48 particles with the Yukawa repulsion exp(−2r)/r in a periodic 2D cell

48 identical classical particles lie in a periodic cell of area 48, which is a square. They and their images interact by v(r) = exp(−2r)/r. Enclose e₀, the least value of the energy per particle e.

Bounds, including those on the frustration, are rounded outwards (lower ones down, upper ones up). Gaps come from the printed bounds.

The edges are 6.928, 6.928, and the wave exp(2πik·x) with indices (n₁ n₂) has k² = q/48, where q = n₁² + n₂². Take Ewald's split v = s + w with s = ∫ exp(−τr²) exp(−1/τ) dτ/√(πτ) over τ > π, and let a hat denote the Fourier transform. Then e = b + ½ Σ s(r) + ½ Σ m ŵ(k). The first sum is over a particle's partners and images, averaged over particles, and the second over k ≠ 0, with m = |Σ exp(2πik·x)|²/2304. The constant is b = [ŵ(0) − w(0)]/2 = 0.36505. Both sums are nonnegative, so e₀ ≥ 0.3650.

A Bravais lattice fits if its reciprocal basis has integer indices with determinant ±48. The best found are:
basis | q | first three r (partners) | ½ Σ s | ½ Σ m ŵ | e, at most
(4 6) (4 −6) | 52, 52 | 1.041 (4), 1.155 (2), 1.732 (2) | 0.015991 | 0.013943 | 0.39499
(1 7) (7 1) | 50, 50 | 1.021 (4), 1.225 (2), 1.633 (2) | 0.017282 | 0.014994 | 0.39733
(3 6) (5 −6) | 45, 61 | 0.968 (2), 1.127 (2), 1.155 (2) | 0.017939 | 0.015504 | 0.39850
(3 −6) (7 2) | 45, 53 | 0.968 (2), 1.051 (2), 1.291 (2) | 0.01916 | 0.01651 | 0.40072
None of 304 numerical descents beats the first.

Following Delsarte and Yudin, move a function g(x) = Σ g_k cos(2πk·x)/48 from the first sum to the second. Both stay nonnegative if g lies below s summed over images and g_k ≥ −ŵ(k), and the bound rises by [g₀ − g(0)]/2. Linear programs find g, and Taylor bounds on boxes prove the inequality. Gaps are relative to the 0.0299 between b and the upper bound. Unused waves have g_k = 0, so their ½ Σ m ŵ is dropped, which is listed for the best trial on the same scale. The relaxed (dual) optimum can give an unused wave an impossible m ≤ −0.002, and the first with k² < 5.5 is named.
q up to | waves | lower bound | gap | dropped | violated | seconds
16 | 48 | 0.3672 | 93% | 47% | m(4 1) = −0.45 | 0.07
32 | 100 | 0.3769 | 61% | 47% | m(5 3) = −0.36 | 0.1
53 | 176 | 0.3830 | 40% | 7.5% | m(8 2) = −0.032 | 0.3
106 | 340 | 0.39368 | 4.4% | under 0.1% | m(10 3) = −0.18 | 0.5
160 | 504 | 0.39405 | 3.1% | under 0.1% | m(10 8) = −0.14 | 0.6
241 | 756 | 0.39406 | 3.1% | under 0.1% | m(13 9) = −0.014 | 0.4
So 0.39406 ≤ e₀ ≤ 0.39499.

Some waves of the best certificate, with m averaged over those related by symmetry (uncertified; 0 means zero within the solvers' tolerance):
indices | number | q | k | ŵ | ŵ + g_k | m, relaxed | m, trial
(1 0) | 4 | 1 | 0.144 | 1.09 | 1.14 | 0 | 0
(1 1) | 4 | 2 | 0.204 | 0.908 | 0.949 | 0 | 0
(2 0) | 4 | 4 | 0.289 | 0.655 | 0.687 | 0 | 0
(5 3) | 8 | 34 | 0.842 | 0.0268 | 0.0144 | 0 | 0
(6 0) | 4 | 36 | 0.866 | 0.0225 | 0.0103 | 0 | 0
(6 1) | 8 | 37 | 0.878 | 0.0206 | 0.00878 | 0 | 0
(6 2) | 8 | 40 | 0.913 | 0.0159 | 0.00527 | 0 | 0
(5 4) | 8 | 41 | 0.924 | 0.0146 | 0.00421 | 0 | 0
(6 3) | 8 | 45 | 0.968 | 0.0104 | 0.0018 | 0 | 0
(7 0) | 4 | 49 | 1.010 | 0.00748 | 0.00010 | 0 | 0
(5 5) | 4 | 50 | 1.021 | 0.00689 | 6.0×10⁻⁵ | 0 | 0
(7 1) | 8 | 50 | 1.021 | 0.00689 | 0 | 0.061 | 0
(6 4) | 8 | 52 | 1.041 | 0.00585 | 0 | 0.13 | 0.50
(7 2) | 8 | 53 | 1.051 | 0.00539 | 0 | 0.22 | 0
(7 3) | 8 | 58 | 1.099 | 0.00360 | 0 | 0.12 | 0
(6 5) | 8 | 61 | 1.127 | 0.00284 | 0 | 0.15 | 0
(8 0) | 4 | 64 | 1.155 | 0.00224 | 0 | 0.17 | 0.50
(7 4) | 8 | 65 | 1.164 | 0.00207 | 0.00037 | 0 | 0
(8 1) | 8 | 65 | 1.164 | 0.00207 | 8.0×10⁻⁵ | 0 | 0
(8 2) | 8 | 68 | 1.190 | 0.00163 | 0.00042 | 0 | 0
(12 0) | 4 | 144 | 1.732 | 5.75×10⁻⁶ | 0.00015 | 0 | 0.50
Over all waves, and from unrounded values, the trial's ½ Σ (ŵ + g_k) m is 17% of the gap, with 17% from (12 0), and its pairs' s − g is the rest.

The infinite triangular crystal has e = 0.393543. This cell provably frustrates it, by between 0.00051 and 0.0015 per particle.